Quenched free energy of dimers bound cooperatively to a disordered chain

Dimers cover pairs of neighbouring sites of an infinite chain without overlapping. A step adds a site, with weight v if it is empty or u if a dimer starts there, times x if that dimer touches the one before. Steps are independently of type A with (x, v) = (3, 6) or B with (x, v) = (4, 2), with probabilities 2/3 and 1/3, and u = 2 throughout. Bound γ = lim ⟨ln Z⟩/N = −βf per step.

Bounds are rounded outwards (lower ones down, upper ones up), and the gaps between them come from the printed numbers.

The state is the last site: empty, a dimer's start or its end. From the old state (row) to the new (column), the transfer matrices are A = [6 2 0; 0 0 1; 6 6 0] and B = [2 2 0; 0 0 1; 2 8 0].

By Jensen, averaging Z itself bounds γ from above: (2/3)A + (1/3)B = [14 6 0; 0 0 3; 14 20 0]/3 has the characteristic polynomial 9λ³ − 42λ² − 60λ + 196 and top eigenvalue 5.1393, so γ ≤ 1.6370. Multiplying each type's matrix by some c > 0 only adds ⟨ln c⟩ to γ, but can improve this annealed bound (Morita). Annealing shifts the types' frequencies to 0.818 and 0.182, and c = (1, 2) counters that. It gives [16 8 0; 0 0 4; 16 28 0]/3, with eigenvalue 6.0993, and subtracting (1/3) ln 2 leaves γ ≤ 1.5772. Such weights on runs of 2, 3 and 4 steps give 1.576189, 1.576141 and 1.5761238. From below, ln Z is convex in the entries' logarithms, so each entry may be replaced by its geometric mean: [4.1602 2 0; 0 0 1; 4.1602 6.6039 0] has eigenvalue 4.6981, and γ ≥ 1.5471.

End the product of matrices with the column e = (3, 1, 4), which doesn't change γ. A step M after the k steps W multiplies Z by a weighted mean of the ratios of WMe's components to We's, whatever came earlier. So the mean logarithms of the least and greatest ratio bound γ.
k = 0: Ae = (20, 4, 24): 4 to 20/3; Be = (8, 4, 14): 8/3 to 4. So (2/3) ln 4 + (1/3) ln(8/3) ≤ γ ≤ (2/3) ln(20/3) + (1/3) ln 4, or 1.251 ≤ γ ≤ 1.727.
k = 1: AAe = (128, 24, 144): 6 to 32/5; ABe = (56, 14, 72): 14/5 to 7/2; BAe = (48, 24, 72): 36/7 to 6; BBe = (24, 14, 48): 3 to 7/2. So (4/9) ln 6 + (2/9) ln(14/5) + (2/9) ln(36/7) + (1/9) ln 3 ≤ γ ≤ (4/9) ln(32/5) + (1/3) ln(7/2) + (2/9) ln 6, or 1.511 ≤ γ ≤ 1.641.
k = 2: AAAe = (816, 144, 912): 6 to 51/8; AABe = (364, 72, 420): 91/32 to 3; ABAe = (336, 72, 432): 36/7 to 6; ABBe = (172, 48, 228): 43/14 to 24/7; BAAe = (304, 144, 448): 6 to 19/3; BABe = (140, 72, 224): 35/12 to 28/9; BBAe = (144, 72, 288): 36/7 to 6; BBBe = (76, 48, 160): 19/6 to 24/7. So 1.520 ≤ γ ≤ 1.605.
k = 3: AAAAe = (5184, 912, 5760): 120/19 to 108/17; AAABe = (2328, 420, 2616): 97/34 to 35/12; AABAe = (2160, 432, 2448): 204/35 to 6; AABBe = (1128, 228, 1320): 282/91 to 19/6; ABAAe = (2112, 448, 2688): 56/9 to 44/7; ABABe = (984, 224, 1272): 41/14 to 28/9; ABBAe = (1008, 288, 1296): 108/19 to 6; ABBBe = (552, 160, 744): 138/43 to 10/3; BAAAe = (1920, 912, 2784): 87/14 to 19/3; BAABe = (872, 420, 1304): 109/38 to 35/12; BABAe = (816, 432, 1248): 39/7 to 6; BABBe = (440, 228, 728): 22/7 to 13/4; BBAAe = (896, 448, 1760): 55/9 to 56/9; BBABe = (424, 224, 856): 53/18 to 28/9; BBBAe = (432, 288, 864): 27/5 to 6; BBBBe = (248, 160, 536): 62/19 to 67/20. So 1.563 ≤ γ ≤ 1.591.

Gaps are relative to the plain annealed bound's excess over the last row's midpoint, 0.0609.
k | sequences | γ ≥ | γ ≤ | gap | time
3 | 16 | 1.563 | 1.591 | 46% | <0.01 s
4 | 32 | 1.564 | 1.583 | 31% | <0.01 s
5 | 64 | 1.5732 | 1.5803 | 12% | <0.01 s
6 | 128 | 1.5734 | 1.5777 | 7.1% | <0.01 s
7 | 256 | 1.5753 | 1.5774 | 3.4% | <0.01 s
8 | 512 | 1.5754 | 1.5766 | 2.0% | <0.01 s
10 | 2,048 | 1.57593 | 1.57624 | 0.51% | 0.01 s
12 | 8,192 | 1.576069 | 1.576153 | 0.14% | 0.05 s
14 | 32,768 | 1.576107 | 1.576131 | 0.039% | 0.2 s
16 | 131,072 | 1.5761183 | 1.5761247 | 0.011% | 0.8 s
18 | 524,288 | 1.5761212 | 1.5761230 | 0.0030% | 3 s

The periodic chain ABA = [84 36 12; 12 4 8; 108 60 12] grows at 1.5577 per step, below γ. Long pure stretches, with eigenvalues 6.34967 and 3.32088, give 1.6323, above γ.